Bounds from concavity in the periodic Anderson model on the square lattice at n = 8/5

Spin-½ electrons move on an infinite two-dimensional lattice. Each site i also has a second orbital, labelled i′. The bond vectors, in the lattice basis, are (1,0), (0,1). Each site has four bonds.

  H = −Σ_bonds t T_ij + Σ_sites [U₂ d_i′ + ε′ n_i′ − v T_ii′],

with T_ij = Σ_σ (c†_iσ c_jσ + h.c.), n_i = n_i↑ + n_i↓ and d_i = n_i↑ n_i↓. Here t = 1, U₂ = 4, ε′ = −2 and v = 1.5. There are n = 8/5 electrons per site, and e is the ground-state energy per site. What do energy bounds at other values of U₂ prove about w = ⟨∂H/∂U₂⟩ per site, in any ground state at U₂ = 4?

Bounds on e and w are rounded outwards (lower ones down, upper ones up). Gaps come from the printed numbers.

Here w = ⟨d_i′⟩, averaged over equivalent terms. The ground state at U₂ = 4 is a trial state at any other U₂, so e(U₂) ≤ e(4) + (U₂ − 4)w. A lower bound at a larger U₂ therefore limits w from below, and one at a smaller U₂ from above.

Lower bounds come from Anderson's argument. In a symmetry-averaged state equivalent terms have equal means, so one cell of H − μ Σ (n_i + n_i′) has the same mean as any cluster operator h with the same total coefficient for each type of term. That mean is at least the lowest level of h over all particle numbers. The coefficients are optimized on the sites 00 01, and then on 00 01 02 11, there with T_ij and S_i·S_j allowed on further pairs (S_i the spin at i), in 13 s a point. Sites are named by position, so 10 is the site at (1,0). Upper bounds are from mean-field states or strips in matrix-product states of bond dimension up to 64. The gap between the two is given relative to the energy that the upper bound gains over uncorrelated sites, filled at random so as to minimize just the on-site terms.

At U₂ = 4, with sites numbered from 1 as listed, the coefficients on two sites, at μ = −1.27, round to
  h = −1.5(T_11′ + T_22′)/2 − 2 T_12 + 4(d_1′ + d_2′)/2 − 0.73(n_1′ + n_2′)/2 + 1.27(n_1 + n_2)/2.
With 0, 1, 2, … electrons the lowest levels are about 0.00, −1.77, −3.50, −3.942, −3.943, −2.67, −0.96, 2.04, 5.08. The proved minimum gives e ≥ −3.9426 − 1.27 × 1.6 ≥ −5.975.

At U₂ = 8, the coefficients on two sites, at μ = −1.1, round to
  h = −1.5(T_11′ + T_22′)/2 − 2 T_12 + 8(d_1′ + d_2′)/2 − 0.9(n_1′ + n_2′)/2 + 1.1(n_1 + n_2)/2.
The levels are about 0.00, −1.85, −3.66, −4.155, −4.153, −2.11, 0.69, 4.45, 8.40. The proved minimum gives e ≥ −4.1547 − 1.1 × 1.6 ≥ −5.915.

The table's other lower bounds, including all those on 4 sites, come from separate certificates that are not shown. Unless stated otherwise, what follows uses the better lower bound in each row.
U₂ | lower bound, 2 sites | lower bound, 4 sites | upper bound | uncorrelated sites | gap
0 | −6.216 | −5.296 | – | – | –
1 | −6.115 | −5.119 | – | – | –
2 | −6.049 | −5.009 | −4.573 | −3.916 | 66%
3 | −6.005 | −4.935 | – | – | –
4 | −5.975 | −4.883 | −4.311 | −3.618 | 83%
6 | −5.938 | −4.816 | – | – | –
8 | −5.915 | −4.776 | −4.135 | −3.384 | 85%
12 | −5.889 | −4.732 | – | – | –
16 | −5.874 | −4.708 | – | – | –

The chords from U₂ = 4 are:
  to 0: w ≤ (−4.311 + 5.296)/4 ≤ 0.247
  to 1: w ≤ (−4.311 + 5.119)/3 ≤ 0.270
  to 2: w ≤ (−4.311 + 5.009)/2 ≤ 0.349
  to 3: w ≤ (−4.311 + 4.935) ≤ 0.624
  to 6: w ≥ (−4.816 + 4.311)/2 ≥ −0.253
  to 8: w ≥ (−4.776 + 4.311)/4 ≥ −0.117
  to 12: w ≥ (−4.732 + 4.311)/8 ≥ −0.053
  to 16: w ≥ (−4.708 + 4.311)/12 ≥ −0.034
So −0.034 ≤ w ≤ 0.247, from U₂ = 16 and 0. The trial state has 0.084 (uncertified). With two sites the range is −0.131 to 0.477. The short chord to 6 is not the best, and over so small a step the gap 0.572 amounts to 0.29 in w. The lower limit adds nothing to the obvious w ≥ 0.

At U₂ = 2 the best chords go to 16 and 0: w ≥ (−4.708 + 4.573)/14 ≥ −0.010 and w ≤ (−4.573 + 5.296)/2 ≤ 0.362, against 0.166 in the trial state.
At U₂ = 8 the best chords go to 16 and 1: w ≥ (−4.708 + 4.135)/8 ≥ −0.072 and w ≤ (−4.135 + 5.119)/7 ≤ 0.141, against 0.022 in the trial state.
These two ranges overlap, so they do not prove that w changes at all. Concavity also fills in the table: e(5) is at least the average of −4.883 and −4.816, so at least −4.850, and at most −4.311 + 1 × (0.247) ≤ −4.064.